Cutting a C₂₄H₁₈ hydrocarbon with four hexagons into fragments: lower bounds in the extended Hubbard model

The molecule is C₂₄H₁₈, with the SMILES C(=Cc1cc(-c2ccccc2)cc2ccccc12)c1ccccc1. Its 24 carbons, numbered in that order, have one π orbital each, and the 27 bonds are 1–2–…–11, 12–13–…–18, 19–20–21–22–23–24, 1–19, 3–18, 5–12, 6–11, 13–18 and 19–24. The Hamiltonian is H = −Σ tᵢⱼhᵢⱼ + U Σ nᵢ↑nᵢ↓ + V Σ (nᵢ − 1)(nⱼ − 1), where hᵢⱼ = Σσ (c†ᵢσ cⱼσ + h.c.) hops along a bond. The hopping tᵢⱼ is 1.1 on 1–2, 0.9 on 1–19, 2–3 and 5–6, and 1 on the other bonds, with U = 3 and V = 0.5 on the bonds.

We bound E₀, the lowest energy of this finite lattice model with 24 π electrons, using interacting pieces of at most six atoms.

Bounds are rounded outwards (lower ones down, upper ones up). Gaps and percentages come from the printed numbers.

From above, the best determinant found, which breaks spin symmetry with |n↑ − n↓| up to 0.51, gives −17.734 and a matrix-product state of bond dimension 300 gives E₀ ≤ −20.114, with a hopping energy of −30.1. For a lower bound, put xᵢ = nᵢ − 1 and qᵢ = xᵢ²/2. Since Σxᵢ = 0, the on-site terms equal 3Σqᵢ. If H is cut into pieces, E₀ is at least the sum of their lowest eigenvalues, each taken over all electron numbers N and spins S (Anderson's bound).

Start with the bonds. Each term is shared equally among those of the 27 pieces that contain it. Like pieces share a row.

piece | how many | N, S | energy ≥
−1.1h₁₂ + 1.5(q₁ + q₂) + 0.5x₁x₂ | 1 | 2, 0 | −1.7562
−0.9h₁,₁₉ + 1.5q₁ + q₁₉ + 0.5x₁x₁₉ | 2 | 2, 0 | −1.4637
−h₃₄ + q₃ + (3/2)q₄ + (1/2)x₃x₄ | 10 | 2, 0 | −1.6599
−h₃,₁₈ + q₃ + q₁₈ + (1/2)x₃x₁₈ | 2 | 2, 0 | −1.7656
−0.9h₅₆ + q₅ + q₆ + 0.5x₅x₆ | 1 | 2, 0 | −1.5673
−h₇₈ + (3/2)(q₇ + q₈) + (1/2)x₇x₈ | 11 | 2, 0 | −1.5616

So E₀ ≥ −1.7562 − 2×1.4637 − 10×1.6599 − 2×1.7656 − 1.5673 − 11×1.5616 = −43.5587. The pieces' ground states disagree: ⟨q₃⟩ is 0.199 in {2, 3} but 0.219 in {3, 18} (the symmetry-averaged trial state has 0.172). Moving a little of a term to the piece where it contributes the higher energy raises the sum.

The next table tunes the shares, then adds a free-electron piece that spans the whole graph (its minimum is −Σ|one-electron levels|), and then lets overlapping pieces trade terms Sᵢ·Sⱼ, xᵢxⱼ and longer hops that cancel in the sum. A linking piece is a bond that those rings miss, with its neighbours if that makes at most six.

pieces | how many | atoms in each | equal | tuned | free piece | trades | gap/hopping energy | seconds
bonds | 27 | 2 | −43.56 | −43.52 | −29.95 | −29.95 | 33% | 3.5
stars (an atom and its neighbours) | 24 | 3–4 | −26.25 | −23.45 | −23.44 | −23.30 | 11% | 5.9
connected triples | 36 | 3 | −28.50 | −26.03 | −24.66 | −24.59 | 15% | 9.9
hexagons with linking pieces | 8 | 4–6 | −23.72 | −22.40 | −22.15 | −21.75 | 5.4% | 25
connected sets of four | 54 | 4 | −28.48 | −22.98 | −22.97 | −21.91 | 6.0% | 56
bonds with all their neighbours | 27 | 4–6 | −26.12 | −22.63 | −22.63 | −21.38 | 4.2% | 67

For the bonds with all their neighbours, the three steps remove 58%, 0% and 21% of the equal shares' gap.

Here is a whole certificate on the hexagons with linking pieces, with the shares from the column “free piece” rounded. One piece is left with no terms. A piece's slack is its mean in the trial state less its bound.

piece | copies | N, S | energy ≥ | slack
−0.4h₁₂ − 0.7h₂₃ − 0.6(h₃₄ + h₃,₁₈) + 0.1q₁ + 2.2q₂ + 3.1q₃ + 0.4q₄ + 0.7q₁₈ + 0.1x₁x₂ + 0.5(x₂x₃ + x₃x₁₈) + 0.2x₃x₄ | 1 | 5, 1/2 | −1.775 | 0.297
−0.6h₁₂ − 0.9h₁,₁₉ − 0.5(h₁₉,₂₀ + h₁₉,₂₄) + 2.9(q₁ + q₁₉) + 0.8q₂ + 0.1(q₂₀ + q₂₄) + 0.4(x₁x₂ + x₁₉x₂₀ + x₁₉x₂₄) + 0.5x₁x₁₉ | 1 | 5, 1/2 | −2.059 | 0.258
−0.2h₃₄ − 0.5(h₄₅ + h₁₂,₁₃) − 0.6h₅,₁₂ − 0.1h₁₃,₁₈ − 0.1q₃ + 2q₄ + 0.6q₅ + 3q₁₂ + 1.4q₁₃ + 0.1q₁₈ + 0.3x₃x₄ + 0.1(x₄x₅ + x₁₃x₁₈) + 0.2x₅x₁₂ + 0.5x₁₂x₁₃ | 1 | 6, 0 | −1.421 | 0.275
−0.4h₄₅ − 0.8h₅₆ − 0.3h₅,₁₂ − 0.5(h₆₇ + h₆,₁₁) + 0.6q₄ + 2.4q₅ + 3q₆ + 0.1(q₇ + q₁₁) + 0.4(x₄x₅ + x₆x₇ + x₆x₁₁) + 0.5x₅x₆ + 0.3x₅x₁₂ | 1 | 6, 0 | −1.909 | 0.309
−0.5(h₆₇ + h₆,₁₁) − (h₇₈ + h₈₉ + h₉,₁₀ + h₁₀,₁₁) + 2.9(q₇ + q₁₁) + 3(q₈ + q₉ + q₁₀) + 0.1(x₆x₇ + x₆x₁₁) + 0.5(x₇x₈ + x₈x₉ + x₉x₁₀ + x₁₀x₁₁) | 1 | 6, 0 | −4.060 | 0.096
−0.6h₁₃,₁₄ − 0.3h₁₃,₁₈ − (h₁₄,₁₅ + h₁₅,₁₆) − 0.9h₁₆,₁₇ − 0.7h₁₇,₁₈ + 1.6q₁₃ + 3(q₁₄ + q₁₅ + q₁₆ + q₁₇) + 2.2q₁₈ + 0.5(x₁₃x₁₄ + x₁₄x₁₅ + x₁₅x₁₆ + x₁₆x₁₇ + x₁₇x₁₈) + 0.4x₁₃x₁₈ | 1 | 6, 0 | −3.394 | 0.384
−0.5(h₁₉,₂₀ + h₁₉,₂₄) − (h₂₀,₂₁ + h₂₁,₂₂ + h₂₂,₂₃ + h₂₃,₂₄) + 0.1q₁₉ + 2.9(q₂₀ + q₂₄) + 3(q₂₁ + q₂₂ + q₂₃) + 0.1(x₁₉x₂₀ + x₁₉x₂₄) + 0.5(x₂₀x₂₁ + x₂₁x₂₂ + x₂₂x₂₃ + x₂₃x₂₄) | 1 | 6, 0 | −4.042 | 0.100
−0.1(h₁₂ + h₄₅ + h₅₆ + h₅,₁₂ + h₁₆,₁₇) − 0.2(h₂₃ + h₃₄) − 0.4(h₃,₁₈ + h₁₃,₁₄) − 0.5h₁₂,₁₃ − 0.6h₁₃,₁₈ − 0.3h₁₇,₁₈ | 1 | free | −3.536 | 0.363

So E₀ ≥ −1.775 − 2.059 − 1.421 − 1.909 − 4.060 − 3.394 − 4.042 − 3.536 = −22.196. The slacks add up to 2.082, which is this certificate's gap, and 18% of that lies in the piece on {13, 14, 15, 16, 17, 18}. The best entry in the table of all the cuts gives −21.38 ≤ E₀ ≤ −20.114.